Kerr modes with pair creation on an open chain of five sites

The a are boson annihilation operators, with no limit on the numbers n = a†a. Enclose the lowest eigenvalue E₀ of
  (a) H = 2a₂†a₂ + 2a₄†a₄ + a₁†²a₁² + a₂†²a₂² + a₃†²a₃² + a₄†²a₄² + a₅†²a₅² − (4a₁ + 8a₂ + 4a₃ + 8a₄ + 4a₅ + 2a₁a₂ + 6a₂a₃ + 6a₃a₄ + 2a₄a₅ + h.c.)
  (b) H = 6a₁†a₁ + 6a₃†a₃ + 2a₅†a₅ + a₁†²a₁² + a₂†²a₂² + a₃†²a₃² + a₄†²a₄² + 2a₅†²a₅² − (2a₁ + 12a₂ + 12a₄ + 12a₅ + 3a₁a₂ + 6a₂a₃ + 6a₃a₄ + 6a₄a₅ + h.c.)
  (c) H = 4a₁†a₁ + 4a₂†a₂ − 8a₃†a₃ + 4a₄†a₄ + 4a₅†a₅ + 2a₁†²a₁² + a₂†²a₂² + 2a₃†²a₃² + a₄†²a₄² + 2a₅†²a₅² − (8a₂ + 8a₃ + 8a₄ + 3a₁a₂ + 6a₂a₃ + 6a₃a₄ + 3a₄a₅ + h.c.)
  (d) H = −4a₃†a₃ + a₁†²a₁² + 2a₂†²a₂² + a₃†²a₃² + 2a₄†²a₄² + a₅†²a₅² − (4a₁ + 8a₂ + 8a₃ + 8a₄ + 4a₅ + 4a₁a₂ + 4a₂a₃ + 4a₃a₄ + 4a₄a₅ + h.c.)

Bounds are rounded outwards (lower ones down, upper ones up). Percentages come from the rounded numbers as printed.

(a) With |A|² = A†A, put each term that changes the n's into a square:
  (1/3)|3a₁ − 2a₂†|² = 4/3 + 3a₁†a₁ + (4/3)a₂†a₂ − (2a₁a₂ + h.c.)
  (3/10)|5a₂ − 4a₃†|² = 24/5 + (15/2)a₂†a₂ + (24/5)a₃†a₃ − (6a₂a₃ + h.c.)
  6|a₃ − a₄†|² = 6 + 6a₃†a₃ + 6a₄†a₄ − (6a₃a₄ + h.c.)
  2|a₄ − a₅†|² = 2 + 2a₄†a₄ + 2a₅†a₅ − (2a₄a₅ + h.c.)
  2|−2 + a₁|² = 8 + 2a₁†a₁ − (4a₁ + h.c.)
  (4/5)|−5 + 2a₂|² = 20 + (16/5)a₂†a₂ − (8a₂ + h.c.)
  (4/3)|−3 + a₃|² = 12 + (4/3)a₃†a₃ − (4a₃ + h.c.)
  4|−2 + a₄|² = 16 + 4a₄†a₄ − (8a₄ + h.c.)
  2|−2 + a₅|² = 8 + 2a₅†a₅ − (4a₅ + h.c.)
Since a†²a² = n(n − 1), what is left is −1172/15 and a function of each whole number n:
  n₁(n₁ − 1) − 5n₁ ≥ −9, at n₁ = 3
  n₂(n₂ − 1) − (301/30)n₂ ≥ −151/5, at n₂ = 6
  n₃(n₃ − 1) − (182/15)n₃ ≥ −644/15, at n₃ = 7
  n₄(n₄ − 1) − 10n₄ ≥ −30, at n₄ = 5
  n₅(n₅ − 1) − 4n₅ ≥ −6, at n₅ = 2
The squares are nonnegative, so adding all this gives E₀ ≥ −2944/15 ≥ −196.2667.

For an upper bound, take coherent states with α = (1.6, 2.2, 2.4, 2.2, 1.6), which replace each a and a† by its α. Then ⟨H⟩ = 2·4.84 + 2·4.84 + 6.5536 + 23.4256 + 33.1776 + 23.4256 + 6.5536 − 8·1.6 − 16·2.2 − 8·2.4 − 16·2.2 − 8·1.6 − 4·3.52 − 12·5.28 − 12·5.28 − 4·3.52 = −157.584.

Hence −196.2667 ≤ E₀ ≤ −157.584, a gap of 25% of the trial energy's depth below the vacuum (at 0).

(b) Take
  (3/2)|2a₁ − a₂†|² = 3/2 + 6a₁†a₁ + (3/2)a₂†a₂ − (3a₁a₂ + h.c.)
  6|a₂ − a₃†|² = 6 + 6a₂†a₂ + 6a₃†a₃ − (6a₂a₃ + h.c.)
  (1/2)|4a₃ − 3a₄†|² = 9/2 + 8a₃†a₃ + (9/2)a₄†a₄ − (6a₃a₄ + h.c.)
  (1/2)|3a₄ − 4a₅†|² = 8 + (9/2)a₄†a₄ + 8a₅†a₅ − (6a₄a₅ + h.c.)
  2|−1 + a₁|² = 2 + 2a₁†a₁ − (2a₁ + h.c.)
  (6/5)|−5 + 2a₂|² = 30 + (24/5)a₂†a₂ − (12a₂ + h.c.)
  (6/5)|−5 + 2a₄|² = 30 + (24/5)a₄†a₄ − (12a₄ + h.c.)
  6|−2 + a₅|² = 24 + 6a₅†a₅ − (12a₅ + h.c.)
What is left is −106 and
  n₁(n₁ − 1) − 2n₁ ≥ −2, at n₁ = 1
  n₂(n₂ − 1) − (123/10)n₂ ≥ −441/10, at n₂ = 7
  n₃(n₃ − 1) − 8n₃ ≥ −20, at n₃ = 4
  n₄(n₄ − 1) − (69/5)n₄ ≥ −273/5, at n₄ = 7
  2n₅(n₅ − 1) − 12n₅ ≥ −24, at n₅ = 3
So E₀ ≥ −2507/10 = −250.7.

For an upper bound, take coherent states with α = (1, 2.5, 2, 2.5, 2). Then ⟨H⟩ = 6 + 6·4 + 2·4 + 1 + 39.0625 + 16 + 39.0625 + 2·16 − 4 − 24·2.5 − 24·2.5 − 24·2 − 6·2.5 − 12·5 − 12·5 − 12·5 = −201.875.

Hence −250.7 ≤ E₀ ≤ −201.875, a gap of 24% of the trial energy's depth below the vacuum (at 0).

(c) Take
  (3/2)|2a₁ − a₂†|² = 3/2 + 6a₁†a₁ + (3/2)a₂†a₂ − (3a₁a₂ + h.c.)
  (3/10)|5a₂ − 4a₃†|² = 24/5 + (15/2)a₂†a₂ + (24/5)a₃†a₃ − (6a₂a₃ + h.c.)
  6|a₃ − a₄†|² = 6 + 6a₃†a₃ + 6a₄†a₄ − (6a₃a₄ + h.c.)
  (1/2)|2a₄ − 3a₅†|² = 9/2 + 2a₄†a₄ + (9/2)a₅†a₅ − (3a₄a₅ + h.c.)
  4|−2 + a₂|² = 16 + 4a₂†a₂ − (8a₂ + h.c.)
  (4/5)|−5 + 2a₃|² = 20 + (16/5)a₃†a₃ − (8a₃ + h.c.)
  4|−2 + a₄|² = 16 + 4a₄†a₄ − (8a₄ + h.c.)
What is left is −344/5 and
  2n₁(n₁ − 1) − 2n₁ ≥ −2, at n₁ = 1
  n₂(n₂ − 1) − 9n₂ ≥ −25, at n₂ = 5
  2n₃(n₃ − 1) − 22n₃ ≥ −72, at n₃ = 6
  n₄(n₄ − 1) − 8n₄ ≥ −20, at n₄ = 4
  2n₅(n₅ − 1) − (1/2)n₅ ≥ −1/2, at n₅ = 1
So E₀ ≥ −1883/10 = −188.3.

For an upper bound, take coherent states with α = (0.8, 2, 2.4, 2, 0.8). Then ⟨H⟩ = 4·0.64 + 4·4 − 8·5.76 + 4·4 + 4·0.64 + 2·0.4096 + 16 + 2·33.1776 + 16 + 2·0.4096 − 16·2 − 16·2.4 − 16·2 − 6·1.6 − 12·4.8 − 12·4.8 − 6·1.6 = −145.7664.

Hence −188.3 ≤ E₀ ≤ −145.7664, a gap of 29% of the trial energy's depth below the vacuum (at 0).

(d) Take
  4|a₁ − a₂†|² = 4 + 4a₁†a₁ + 4a₂†a₂ − (4a₁a₂ + h.c.)
  (2/3)|3a₂ − 2a₃†|² = 8/3 + 6a₂†a₂ + (8/3)a₃†a₃ − (4a₂a₃ + h.c.)
  4|a₃ − a₄†|² = 4 + 4a₃†a₃ + 4a₄†a₄ − (4a₃a₄ + h.c.)
  4|a₄ − a₅†|² = 4 + 4a₄†a₄ + 4a₅†a₅ − (4a₄a₅ + h.c.)
  2|−2 + a₁|² = 8 + 2a₁†a₁ − (4a₁ + h.c.)
  4|−2 + a₂|² = 16 + 4a₂†a₂ − (8a₂ + h.c.)
  (4/5)|−5 + 2a₃|² = 20 + (16/5)a₃†a₃ − (8a₃ + h.c.)
  4|−2 + a₄|² = 16 + 4a₄†a₄ − (8a₄ + h.c.)
  2|−2 + a₅|² = 8 + 2a₅†a₅ − (4a₅ + h.c.)
What is left is −248/3 and
  n₁(n₁ − 1) − 6n₁ ≥ −12, at n₁ = 3
  2n₂(n₂ − 1) − 14n₂ ≥ −32, at n₂ = 4
  n₃(n₃ − 1) − (208/15)n₃ ≥ −826/15, at n₃ = 7
  2n₄(n₄ − 1) − 12n₄ ≥ −24, at n₄ = 3
  n₅(n₅ − 1) − 6n₅ ≥ −12, at n₅ = 3
So E₀ ≥ −3266/15 ≥ −217.7334.

For an upper bound, take coherent states with α = (1.8, 1.8, 2.6, 1.8, 1.8). Then ⟨H⟩ = −4·6.76 + 10.4976 + 2·10.4976 + 45.6976 + 2·10.4976 + 10.4976 − 8·1.8 − 16·1.8 − 16·2.6 − 16·1.8 − 8·1.8 − 8·3.24 − 8·4.68 − 8·4.68 − 8·3.24 = −173.0768.

Hence −217.7334 ≤ E₀ ≤ −173.0768, a gap of 26% of the trial energy's depth below the vacuum (at 0).